Temple's inequality for the quantum dimer model on a graph of twelve sites and 17 bonds

The bonds ⟨ij⟩ are 1–2, 1–3, 2–4, 2–5, 3–5, 3–6, 4–7, 4–8, 5–8, 5–9, 6–9, 7–10, 8–10, 8–11, 9–11, 10–12, 11–12. The states are the coverings of all sites by disjoint bonds. Each way of re-pairing two dimers has amplitude −t, and adds v to the energy of the covering that allows it. Enclose the lowest eigenvalue E₀ for
  (a) t = 1; v = −1
  (b) t = 2; v = −3
  (c) t = 1; v = −2

Bounds on energies and overlaps are rounded outwards (lower ones down, upper ones up). Percentages come from the rounded numbers as printed.

(a) No off-diagonal element is positive, so by Perron–Frobenius some ground state is nonnegative and has every symmetry. Up to the site permutations (1 6)(2 9)(4 11)(7 12) and (1 12)(2 11)(3 10)(4 9)(5 8)(6 7), the amplitudes (with their weights) are ψ₁ on [1–2 3–5 4–7 6–9 8–10 11–12] (1), ψ₂ on [1–2 3–5 4–7 6–9 8–11 10–12] (4), ψ₃ on [1–2 3–6 4–7 5–8 9–11 10–12] (2), ψ₄ on [1–2 3–6 4–7 5–9 8–11 10–12] (2), ψ₅ on [1–2 3–6 4–8 5–9 7–10 11–12] (2). The weight w counts the configurations that share an amplitude. H is symmetric for the squared norm Σ wψ², and ⟨H⟩ = Σ wψ(Hψ)/Σ wψ². On the amplitudes, H acts as
  (Hψ)₁ = −4ψ₁ − 4ψ₂
  (Hψ)₂ = −ψ₁ − 3ψ₂ − ψ₄ − ψ₅
  (Hψ)₃ = −ψ₃ − ψ₄
  (Hψ)₄ = −2ψ₂ − ψ₃ − 3ψ₄
  (Hψ)₅ = −2ψ₂ − 2ψ₅

Delete row and column 2. What is left maps (1, 1, 2, 1) to (−4, −3, −7, −2), so none of its levels is below the smallest entry-by-entry ratio of the second vector to the first (Barta). By interlacing, the second level of these equations is at least β = −4. Then ⟨(H − E₀)(H − β)⟩ ≥ 0 gives E₀ ≥ ⟨H⟩ − σ²/(β − ⟨H⟩), for a state of variance σ² with ⟨H⟩ < β (Temple), while E₀ ≤ ⟨H⟩.

ψ = (4, 2, 0, 1, 1) has Hψ = (−24, −12, −1, −7, −6), and
  ⟨ψ|ψ⟩ = 16 + 16 + 2 + 2 = 36
  ⟨ψ|Hψ⟩ = −96 − 96 − 14 − 12 = −218
  ⟨Hψ|Hψ⟩ = 576 + 576 + 2 + 98 + 72 = 1324
So ⟨H⟩ = −218/36 = −109/18 ≤ −6.0555 and σ² = 1324/36 − (218/36)² ≈ 0.1080. In terms of the three sums, Temple's bound is (β⟨ψ|Hψ⟩ − ⟨Hψ|Hψ⟩)/(β⟨ψ|ψ⟩ − ⟨ψ|Hψ⟩), so E₀ ≥ [−4·(−218) − 1324]/[−4·36 + 218] = −226/37 ≥ −6.1082.

ψ = (15, 8, 1, 5, 4) has Hψ = (−92, −48, −6, −32, −24), and
  ⟨ψ|ψ⟩ = 225 + 256 + 2 + 50 + 32 = 565
  ⟨ψ|Hψ⟩ = −1380 − 1536 − 12 − 320 − 192 = −3440
  ⟨Hψ|Hψ⟩ = 8464 + 9216 + 72 + 2048 + 1152 = 20952
So ⟨H⟩ = −3440/565 = −688/113 ≤ −6.0884 and σ² = 20952/565 − (3440/565)² ≈ 0.0134. Then E₀ ≥ [−4·(−3440) − 20952]/[−4·565 + 3440] = −1798/295 ≥ −6.0950. This state's squared overlap with the ground state is at least (β − ⟨H⟩)/(β − E₀) (Eckart), and so by the lower bound at least 0.996.

Hence −6.0950 ≤ E₀ ≤ −6.0884, a gap of 0.32% of the trial energy's depth below the best unsymmetrized configuration (at −4). Numerically (uncertified) E₀ ≈ −6.09178, so the upper bound has 51% of the slack.

(b) Now
  (Hψ)₁ = −12ψ₁ − 8ψ₂
  (Hψ)₂ = −2ψ₁ − 9ψ₂ − 2ψ₄ − 2ψ₅
  (Hψ)₃ = −3ψ₃ − 2ψ₄
  (Hψ)₄ = −4ψ₂ − 2ψ₃ − 9ψ₄
  (Hψ)₅ = −4ψ₂ − 6ψ₅

Delete row and column 2. What is left maps (1, 1, 1, 1) to (−12, −5, −11, −6), so β = −12.

ψ = (4, 2, 0, 1, 1) has Hψ = (−64, −30, −2, −17, −14), and
  ⟨ψ|ψ⟩ = 16 + 16 + 2 + 2 = 36
  ⟨ψ|Hψ⟩ = −256 − 240 − 34 − 28 = −558
  ⟨Hψ|Hψ⟩ = 4096 + 3600 + 8 + 578 + 392 = 8674
So ⟨H⟩ = −558/36 = −31/2 = −15.5 and σ² = 8674/36 − (558/36)² ≈ 0.6944. Then E₀ ≥ [−12·(−558) − 8674]/[−12·36 + 558] = −989/63 ≥ −15.6985.

ψ = (16, 7, 1, 5, 3) has Hψ = (−248, −111, −13, −75, −46), and
  ⟨ψ|ψ⟩ = 256 + 196 + 2 + 50 + 18 = 522
  ⟨ψ|Hψ⟩ = −3968 − 3108 − 26 − 750 − 276 = −8128
  ⟨Hψ|Hψ⟩ = 61504 + 49284 + 338 + 11250 + 4232 = 126608
So ⟨H⟩ = −8128/522 = −4064/261 ≤ −15.5708 and σ² = 126608/522 − (8128/522)² ≈ 0.0917. Then E₀ ≥ [−12·(−8128) − 126608]/[−12·522 + 8128] = −3634/233 ≥ −15.5966. This state's squared overlap with the ground state is at least 0.992.

Hence −15.5966 ≤ E₀ ≤ −15.5708, a gap of 0.72% of the trial energy's depth below the best unsymmetrized configuration (at −12). Numerically E₀ ≈ −15.5807, so the lower bound has 62% of the slack.

(c) Now
  (Hψ)₁ = −8ψ₁ − 4ψ₂
  (Hψ)₂ = −ψ₁ − 6ψ₂ − ψ₄ − ψ₅
  (Hψ)₃ = −2ψ₃ − ψ₄
  (Hψ)₄ = −2ψ₂ − ψ₃ − 6ψ₄
  (Hψ)₅ = −2ψ₂ − 4ψ₅

Delete row and column 2. What is left maps (1, 1, 1, 1) to (−8, −3, −7, −4), so β = −8.

ψ = (4, 2, 0, 1, 1) has Hψ = (−40, −18, −1, −10, −8), and
  ⟨ψ|ψ⟩ = 16 + 16 + 2 + 2 = 36
  ⟨ψ|Hψ⟩ = −160 − 144 − 20 − 16 = −340
  ⟨Hψ|Hψ⟩ = 1600 + 1296 + 2 + 200 + 128 = 3226
So ⟨H⟩ = −340/36 = −85/9 ≤ −9.4444 and σ² = 3226/36 − (340/36)² ≈ 0.4136. Then E₀ ≥ [−8·(−340) − 3226]/[−8·36 + 340] = −253/26 ≥ −9.7308.

ψ = (13, 5, 0, 3, 2) has Hψ = (−124, −48, −3, −28, −18), and
  ⟨ψ|ψ⟩ = 169 + 100 + 18 + 8 = 295
  ⟨ψ|Hψ⟩ = −1612 − 960 − 168 − 72 = −2812
  ⟨Hψ|Hψ⟩ = 15376 + 9216 + 18 + 1568 + 648 = 26826
So ⟨H⟩ = −2812/295 ≤ −9.5322 and σ² = 26826/295 − (2812/295)² ≈ 0.0727. Then E₀ ≥ [−8·(−2812) − 26826]/[−8·295 + 2812] = −2165/226 ≥ −9.5797. This state's squared overlap with the ground state is at least 0.969.

Hence −9.5797 ≤ E₀ ≤ −9.5322, a gap of 3.1% of the trial energy's depth below the best unsymmetrized configuration (at −8). Numerically E₀ ≈ −9.5418, so the lower bound has 80% of the slack.